Which of P, Q, G, T1 and T2 are needed: 10 electrons in 8 orbitals of propadienone with its C3–O bond stretched to 1.35 Å

Propadienone (C₃H₂O, SMILES C=C=C=O, with its heavy atoms numbered from the left), with its C3–O bond stretched from 1.17 to 1.35 Å. It lies in the xy plane. Bond lengths in Å: C2–C3 1.27. We keep 10 electrons in 8 atom-centred combinations of RHF/6-31G* orbitals, and freeze the other 18. They are 1 = s(O), 2 = sp(C3→O), 3 = sp(O→C3), 4 = p(C2), 5 = p(C3), 6 = p(O), 7 = pz(C3), 8 = pz(O).

H = Σ h_pq E_pq + ½ Σ (pq|rs)(E_pq E_rs − δ_qr E_ps), where E_pq = a_p†a_q + b_p†b_q, and a and b annihilate up and down electrons. Our bounds are for this finite model, defined by these rounded integrals, with h_pq = h_qp, (pq|rs) = (qp|rs) = (rs|pq) and all others zero. Repulsion integrals under 5 were replaced by their mean field. All energies are in millihartree.
h11 = −5764, h22 = −4570, h33 = −6134, h44 = −2523, h55 = −3785, h66 = −5469, h77 = −3688, h88 = −5429, h12 = −157, h13 = −411, h14 = 5, h15 = −17, h16 = 4, h23 = −502, h24 = −11, h25 = 9, h26 = −13, h34 = 11, h35 = −45, h36 = 6, h45 = −92, h46 = −32, h56 = −115, h78 = −68
(11|11) = 862, (11|22) = 392, (11|33) = 725, (11|44) = 183, (11|55) = 302, (11|66) = 743, (11|77) = 299, (11|88) = 736, (22|22) = 806, (22|33) = 568, (22|44) = 305, (22|55) = 620, (22|66) = 447, (22|77) = 603, (22|88) = 444, (33|33) = 1071, (33|44) = 218, (33|55) = 401, (33|66) = 796, (33|77) = 396, (33|88) = 789, (44|44) = 631, (44|55) = 353, (44|66) = 200, (44|77) = 355, (44|88) = 204, (55|55) = 643, (55|66) = 344, (55|77) = 550, (55|88) = 336, (66|66) = 792, (66|77) = 333, (66|88) = 707, (77|77) = 588, (77|88) = 340, (88|88) = 779
(12|12) = 15, (13|13) = 60, (16|16) = 127, (18|18) = 125, (23|23) = 18, (25|25) = 79, (26|26) = 6, (27|27) = 83, (28|28) = 5, (36|36) = 76, (38|38) = 75, (45|45) = 7, (57|57) = 31, (68|68) = 39, (78|78) = 6
(11|12) = 48, (11|13) = −43, (11|23) = −32, (11|45) = −9, (11|46) = 12, (11|56) = −10, (11|78) = −19, (22|12) = −59, (22|13) = 49, (22|23) = 38, (22|25) = 5, (22|45) = −23, (22|56) = 8, (33|13) = 88, (33|25) = 6, (33|35) = 8, (33|45) = −15, (33|46) = 10, (33|78) = −5, (44|12) = −20, (44|13) = 13, (44|25) = 9, (44|45) = −7, (44|46) = 8, (44|56) = −10, (44|78) = −16, (55|12) = −47, (55|13) = 33, (55|23) = 13, (55|25) = −6, (55|45) = −8, (55|56) = −6, (55|78) = −9, (66|12) = 20, (66|13) = 39, (66|23) = −14, (66|35) = 5, (66|45) = −11, (66|46) = 11, (66|78) = −10, (77|12) = −45, (77|13) = 32, (77|23) = 14, (77|45) = −10, (77|78) = −9, (88|12) = 20, (88|13) = 39, (88|23) = −14, (88|35) = 5, (88|45) = −10, (88|46) = 10, (88|78) = −11
(12|13) = −18, (12|23) = −7, (13|23) = 10, (15|16) = −8, (15|25) = −11, (16|25) = 15, (16|26) = 11, (16|36) = 54, (17|18) = −10, (17|27) = −11, (18|27) = 16, (18|28) = 10, (18|38) = 54, (23|56) = 5, (23|78) = 6, (24|25) = −13, (25|26) = 13, (25|36) = 19, (26|36) = 5, (27|28) = 11, (27|38) = 20, (27|57) = −5

We want the energy E of the lowest singlet to within 1.5. In which order should the standard conditions be added, and which make others redundant? The variational 2-RDM (two-electron reduced density matrix) lower bound, or bootstrap, is a semidefinite program. Its unknowns are the one- and two-body moments (expectation values), and it minimizes ⟨H⟩ under conditions that the true state meets. The moments that it finds, the minimizer, need not be those of any state. They can be taken real, and averaged over spin rotations and the changes of orbitals' signs that leave H unchanged. They obey the sum rules ⟨N⟩ = 10, ⟨E_pq N⟩ = 10⟨E_pq⟩ and ⟨S²⟩ = 0, with ⟨b_p†a_q S₊⟩ = 0 since S₊ = Σ a_p†b_p annihilates a singlet. The usual conditions are ⟨O†O⟩ ≥ 0 for every O that removes two electrons (the P condition), adds two (Q) or moves one (G), and each splits into a singlet and a triplet block by the spin of O. We start with Q alone. We leave aside doublet T2, which is by far the largest block. At each step we try several further conditions, and keep the cheapest that meets the target, or else the cheapest that gains at least half as much as the best.

For orbital 1, say, α1 = a1†a1, β1 = b1†b1, α1′ = 1 − α1, n1 = E11, m1 = 2 − n1, q1 = n1 − 1, S1 is its spin, and s1 projects on single occupation. A configuration lists the number of electrons in each orbital. The upper bound comes from a trial state, here the lowest singlet eigenvector, at −28818.123. Its main configurations, with their weights rounded down, are 21111211 15.7%, 21111202 13.2%, 20211211 9.2%, 21120211 5.5%, 22011202 5.2%, 21120202 4.6%. Numbers are computed in floating point unless they are called proved. Proved bounds are rounded outwards. Unproved energies and gains can be off by 1 in their last digit, as we round them so that they add up. Working uses the printed numbers, an expectation value given without working uses the unrounded moments, and a 0 may be a small number rounded.

Step 1. Q alone gives −30374.044, which leaves a gap of 1555.921. We show a few of the moments, rounded, in units of 10⁻³. We mostly pick ones that differ a lot from the trial state's, or that a test below depends on.
moment | meaning | trial state | minimizer
q3 | excess electrons in sp(O→C3) | 142 | −838
q7 | excess electrons in pz(C3) | −436 | 1000
s4 | p(C2) singly occupied | 634 | 2227
q4q5 | excess electrons in p(C2) times excess electrons in p(C3) | −280 | −1969
S3·S4 | spin correlation of sp(O→C3) and p(C2) | 10 | −967
E32 | an electron from sp(C3→O) to sp(O→C3) | 957 | 1427
E32n3 | an electron from sp(C3→O) to sp(O→C3), times electrons in sp(O→C3) | 557 | 1427
Against the trial state, the minimizer changes the terms of H that move no electrons by −1362.04. Among the others, it saves most on moving an electron from sp(C3→O) to sp(O→C3) (−440.11).

To find the numbered tests, we scan thousands of simple inequalities at the minimizer, and pick a few that it breaks, favouring short ones with a large estimated gain.

(1) This tests the amplitude for moving an electron from sp(C3→O) to sp(O→C3) with the P operators u = a2b3 and v = a3b3.
⟨u†u⟩ = ⟨α2β3⟩ = ⟨¼ + ¼ q2 + ¼ q3 + ¼ q2q3 − ⅓ S2·S3⟩ = 250 + ¼(−149) + ¼(−838) + ¼(−1987) − ⅓(0) = −493.5, which is already impossible
⟨v†v⟩ = ⟨α3β3⟩ = ⟨½ + ½ q3 − ½ s3⟩ = 500 + ½(−838) − ½(1838) = −838, which is already impossible
⟨u†v⟩ = ⟨a3†a2β3⟩ = ⟨½ E32n3⟩ = ½(1427) = 713.5
For O = u − v, ⟨O†O⟩ = −493.5 + (−838) − 2(713.5) = −2758.5, which is impossible. The trial state gives 15.1.

(2) X = −q4 − q5, or 2 less the electrons in p(C2) and p(C3), takes integer values, so X² ≥ X.
⟨X⟩ = ⟨−q4 − q5⟩ = −(−1227) − 258 = 969
⟨X²⟩ = ⟨2 − s4 − s5 + 2 q4q5⟩ = 2000 − 2227 − 742 + 2(−1969) = −4907
⟨½X(X − 1)⟩ = ½(−4907) − ½(969) = −2938, which is impossible. The trial state gives 187.

Erdahl's T1 condition is ⟨O†O + OO†⟩ ≥ 0 for any sum O of products of three annihilators. The three-body terms cancel. T2 is like T1, but for products of a creator followed by two annihilators. Doublet or quartet limits O to that spin.
A condition's cost is its number of Lagrange multipliers: one for an equation or inequality, and r(r + 1)/2 for each spin block with r rows, which makes 6304 for P, Q and G. Its least eigenvalue is that of its matrix at the current minimizer, in the moments' units, with a row for each distinct product of operators. Its gain is the rise in the bound when we add it and solve again.
condition | cost | least eigenvalue | gain
singlet P | 666 | −1963 | 1018.674
triplet P | 406 | −499 | 843.644
singlet G | 2080 | −5925 | 1532.825
triplet G | 2080 | −2963 | 1130.670
doublet T1 | 14196 | −1980 | 1431.174
quartet T1 | 1596 | −500 | 933.733
quartet T2 | 25200 | −2963 | 1431.668
We keep triplet P, and the gap falls to 712.277.

Step 2.
moment | meaning | trial state | minimizer
s4 | p(C2) singly occupied | 634 | 1156
q4q5 | excess electrons in p(C2) times excess electrons in p(C3) | −280 | −856
S2·S4 | spin correlation of sp(C3→O) and p(C2) | −11 | −629
S3·S4 | spin correlation of sp(O→C3) and p(C2) | 10 | −511
E21 | an electron from s(O) to sp(C3→O) | 17 | 64

(3) X = q4 + q5, the electrons in p(C2) and p(C3) less 2, takes integer values, so X² ≥ X.
⟨X⟩ = ⟨q4 + q5⟩ = −156 + 252 = 96
⟨X²⟩ = ⟨2 − s4 − s5 + 2 q4q5⟩ = 2000 − 1156 − 695 + 2(−856) = −1563
⟨½X(X − 1)⟩ = ½(−1563) − ½(96) = −829.5, which is impossible. The trial state gives 4.7.

(4) This tests the amplitude for moving an electron from p(C2) to p(C3) with the T1 operators u = a4b4a5, v = a4a5b5 and w = a4a7b7, writing (u,v) for ⟨u†v + vu†⟩.
(u,u) = ⟨α4β4α5 + α4′β4′α5′⟩ = ⟨½ − ½ s4 + ½ q4q5⟩ = 500 − ½(1156) + ½(−856) = −506, which is already impossible
(v,v) = ⟨α4α5β5 + α4′α5′β5′⟩ = ⟨½ − ½ s5 + ½ q4q5⟩ = 500 − ½(695) + ½(−856) = −275.5, which is already impossible
(w,w) = ⟨α4α7β7 + α4′α7′β7′⟩ = ⟨½ − ½ s7 + ½ q4q7⟩ = 500 − ½(304) + ½(−401) = 147.5
(u,v) = ⟨b5†b4 − b5†b4α4 − b5†b4α5⟩ = ⟨−½ E54n5 + ½ E54m4⟩ = −½(745) + ½(5) = −370
(u,w) = ⟨−a7†b7†b4a5⟩ = ⟨−½ E74E75⟩ = −½(−149) = 74.5
(v,w) = ⟨a7†b7†b5a5⟩ = ⟨½ E75²⟩ = ½(205) = 102.5
For O = 4u + 3v − w, (O,O) = 16(−506) + 9(−275.5) + 147.5 + 24(−370) − 8(74.5) − 6(102.5) = −20519, which is impossible. The trial state gives 329.

condition | cost | least eigenvalue | gain
singlet P | 666 | −867 | 259.950
singlet G | 2080 | −1968 | 689.181
triplet G | 2080 | −1271 | 289.199
doublet T1 | 14196 | −923 | 587.530
quartet T1 | 1596 | −141 | 90.089
quartet T2 | 25200 | −1307 | 588.376
The last addition has cut the gain of quartet T1 from 933.733 to 90.089. We keep singlet G, and the gap falls to 23.096.

Step 3.
moment | meaning | trial state | minimizer
S2·S5 | spin correlation of sp(C3→O) and p(C3) | 15 | 35
S4·S5 | spin correlation of p(C2) and p(C3) | −400 | −428
S4·S7 | spin correlation of p(C2) and pz(C3) | −12 | −32
E21 | an electron from s(O) to sp(C3→O) | 17 | 20
E54n5 | an electron from p(C2) to p(C3), times electrons in p(C3) | 407 | 421

(5) This tests the amplitude for moving an electron from p(C2) to p(C3) with the T2 operators u = b4†a4a5 and v = b5†a4a5.
(u,u) = ⟨α4β4′α5 + α4′β4α5′⟩ = ⟨½ s4 + ⅔ S4·S5⟩ = ½(661) + ⅔(−428) ≈ 45
(v,v) = ⟨α4α5β5′ + α4′α5′β5⟩ = ⟨½ s5 + ⅔ S4·S5⟩ = ½(640) + ⅔(−428) ≈ 35
(u,v) = ⟨b5†b4 − b5†b4α4 − b5†b4α5⟩ = ⟨−½ E54n5 + ½ E54m4⟩ = −½(421) + ½(313) = −54
For O = u + v, (O,O) = 45 + 35 + 2(−54) = −28, which is impossible. The trial state gives 3.7.

(6) This tests the amplitude for moving an electron from p(C2) to p(C3) with the G operators u = b4†a5, v = b5†a5 and w = b4†a6.
⟨u†u⟩ = ⟨β4′α5⟩ = ⟨¼ − ¼ q4 + ¼ q5 − ¼ q4q5 + ⅓ S4·S5⟩ = 131
⟨v†v⟩ = ⟨α5β5′⟩ = ⟨½ s5⟩ = 320
⟨w†w⟩ = ⟨β4′α6⟩ = ⟨½ − ½ q4 − ¼ m6 + ¼ q4m6 + ⅓ S4·S6⟩ = 364
⟨u†v⟩ = ⟨−b5†b4α5⟩ = ⟨−½ E54n5⟩ = −211
⟨u†w⟩ = ⟨a5†a6 − a5†a6β4⟩ = ⟨⅙ E56 − ⅓ E56q4 − ⅙ E46E54⟩ = 116
⟨v†w⟩ = ⟨−a5†b4†b5a6⟩ = ⟨−⅙ E46 − ⅙ E46q5 − ⅓ E56E45⟩ = −97
For O = 7u + 4v − w, ⟨O†O⟩ = 49(131) + 16(320) + 364 + 56(−211) − 14(116) − 8(−97) = −761, which is impossible. The trial state gives 270.

condition | cost | least eigenvalue | gain
singlet P | 666 | −52 | 5.679
triplet G | 2080 | −34 | 9.848
doublet T1 | 14196 | −56 | 16.908
quartet T1 | 1596 | −11 | 4.534
quartet T2 | 25200 | −41 | 18.214
We keep triplet G, and the gap falls to 13.248.

Step 4.
moment | meaning | trial state | minimizer
S2·S5 | spin correlation of sp(C3→O) and p(C3) | 15 | 26
S4·S5 | spin correlation of p(C2) and p(C3) | −400 | −408
S4·S7 | spin correlation of p(C2) and pz(C3) | −12 | −22
E72² | a pair from sp(C3→O) to pz(C3) | −15 | −41
E87q5 | an electron from pz(C3) to pz(O), times excess electrons in p(C3) | −7 | 0
Against the trial state, the minimizer changes the terms of H that move no electrons by −15.78. Among the others, it saves most on moving a pair from sp(C3→O) to pz(C3) (−2.24), then a pair from sp(C3→O) to p(C3) (−1.79), then a pair from p(C3) to pz(C3) (−1.52).

(7) This tests the amplitude for moving an electron from p(O) to p(C3) with the T2 operators u = b7†a4a5, v = b8†a4a5 and w = b7†a4a6.
(u,u) = ⟨α4α5β7′ + α4′α5′β7⟩ = ⟨¼ + ¼ q4q5 − ¼ q4q7 − ¼ q5q7 + ⅓ S4·S5 + ⅓ S4·S7 + ⅓ S5·S7⟩ = 78
(v,v) = ⟨α4α5β8′ + α4′α5′β8⟩ = ⟨¼ + ¼ q4q5 − ¼ q4q8 − ¼ q5q8 + ⅓ S4·S5 + ⅓ S4·S8 + ⅓ S5·S8⟩ = 14
(w,w) = ⟨α4α6β7′ + α4′α6′β7⟩ = ⟨¼ + ¼ q4 − ¼ q7 − ¼ q4m6 − ¼ q4q7 + ¼ m6q7 + ⅓ S4·S6 + ⅓ S4·S7 + ⅓ S6·S7⟩ = 336
(u,v) = ⟨b8†b7 − b8†b7α4 − b8†b7α5⟩ = ⟨−⅙ E87 − ⅓ E87q4 − ⅓ E87q5 − ⅙ E47E84 − ⅙ E57E85⟩ = −35
(u,w) = ⟨a5†a6α4 − a5†a6β7⟩ = ⟨−⅙ E56 + ⅙ E56q4 − ⅓ E56q7 − ⅙ E46E54 − ⅙ E76E57⟩ = 159
(v,w) = ⟨−a5†b7†b8a6⟩ = ⟨−⅓ E56E78 − ⅙ E76E58⟩ = −58
For O = 6u + 5v − 2w, (O,O) = 36(78) + 25(14) + 4(336) + 60(−35) − 24(159) − 20(−58) = −254, which is impossible. The trial state gives 113.

(8) This tests the amplitude for moving an electron from pz(C3) to pz(O) with the T1 operators u = a4a5a7, v = a4a5a8 and w = a4a6a8.
(u,u) = ⟨α4α5α7 + α4′α5′α7′⟩ = ⟨¼ + ¼ q4q5 + ¼ q4q7 + ¼ q5q7 + ⅓ S4·S5 + ⅓ S4·S7 + ⅓ S5·S7⟩ = 15
(v,v) = ⟨α4α5α8 + α4′α5′α8′⟩ = ⟨¼ + ¼ q4q5 + ¼ q4q8 + ¼ q5q8 + ⅓ S4·S5 + ⅓ S4·S8 + ⅓ S5·S8⟩ = 77
(w,w) = ⟨α4α6α8 + α4′α6′α8′⟩ = ⟨¼ + ¼ q4 + ¼ q8 − ¼ q4m6 + ¼ q4q8 − ¼ m6q8 + ⅓ S4·S6 + ⅓ S4·S8 + ⅓ S6·S8⟩ = 353
(u,v) = ⟨−a8†a7 + a8†a7α4 + a8†a7α5⟩ = ⟨−⅙ E87 + ⅙ E87q4 + ⅙ E87q5 − ⅙ E47E84 − ⅙ E57E85⟩ = 37
(u,w) = ⟨a5†a7†a8a6⟩ = ⟨⅙ E56E78 − ⅙ E76E58⟩ = 61
(v,w) = ⟨−a5†a6 + a5†a6α4 + a5†a6α8⟩ = ⟨−⅙ E56 + ⅙ E56q4 + ⅙ E56q8 − ⅙ E46E54 − ⅙ E86E58⟩ = 157
For O = 6u − 5v + w, (O,O) = 36(15) + 25(77) + 353 − 60(37) + 12(61) − 10(157) = −240, which is impossible. The trial state gives 60.

condition | cost | least eigenvalue | gain
singlet P | 666 | −33 | 2.858
doublet T1 | 14196 | −33 | 8.150
quartet T1 | 1596 | −4.5 | 2.174
quartet T2 | 25200 | −19 | 8.424
We keep doublet T1, and the gap falls to 5.098.

Step 5. The unit is now 10⁻⁴.
moment | meaning | trial state | minimizer
S2·S8 | spin correlation of sp(C3→O) and pz(O) | −214 | −262
S3·S7 | spin correlation of sp(O→C3) and pz(C3) | −214 | −264
S4·S6 | spin correlation of p(C2) and p(O) | −733 | −752
S5·S6 | spin correlation of p(C3) and p(O) | −580 | −610
E31 | an electron from s(O) to sp(O→C3) | −28 | −18

(9) This tests the amplitude for moving an electron from s(O) to p(O) with the T1 operators u = a4a5a6 and v = a1a4a5.
(u,u) = ⟨α4α5α6 + α4′α5′α6′⟩ = ⟨¼ + ¼ q4 + ¼ q5 + ¼ q4q5 − ¼ q4m6 − ¼ q5m6 + ⅓ S4·S5 + ⅓ S4·S6 + ⅓ S5·S6⟩ = −3, which is already impossible
(v,v) = ⟨α1α4α5 + α1′α4′α5′⟩ = ⟨¼ + ¼ q4 + ¼ q5 − ¼ m1q4 − ¼ m1q5 + ¼ q4q5 + ⅓ S1·S4 + ⅓ S1·S5 + ⅓ S4·S5⟩ = 921
(u,v) = ⟨−a6†a1 + a6†a1α4 + a6†a1α5⟩ = ⟨−⅙ E61 + ⅙ E61q4 + ⅙ E61q5 − ⅙ E41E64 − ⅙ E51E65⟩ = −58
For O = 14u + v, (O,O) = 196(−3) + 921 + 28(−58) = −1291, which is impossible. The trial state gives 1757.

condition | cost | least eigenvalue | gain
singlet P | 666 | −1.1 | 0.005
quartet T1 | 1596 | −12 | 0.340
quartet T2 | 25200 | −19 | 1.574
We keep quartet T2, and the gap falls to 3.524.

We stop here, at our limit of five steps.

The bound falls short of the target.

T2′ extends T2 by letting each of its two squares add its own single annihilators, on any of the same orbitals, to O.
We are left with singlet Q, triplet Q, triplet P, singlet G, triplet G, doublet T1 and quartet T2, which cost 45034 and leave 3.524. For comparison, P, Q and G leave 10.390, and all nine blocks leave 3.357. Adding all of T2′ to those, at a cost of 164856, would leave 0.546.

For the conditions that we kept, the Lagrange multipliers write H as a constant plus terms with nonnegative expectation values (a sum-of-squares certificate, too long to print). Rounding them and the trial state, checking in exact arithmetic and rounding the result outwards proves −28821.648 ≤ E ≤ −28818.123.
Evaluating the certificate in the trial state shows where the remaining gap is, rounded so as to add up: 0.302 in singlet Q, 0.075 in triplet Q, 1.359 in singlet G, 0.048 in triplet G, 0.497 in doublet T1 and 1.243 in quartet T2. The other condition has under 0.001.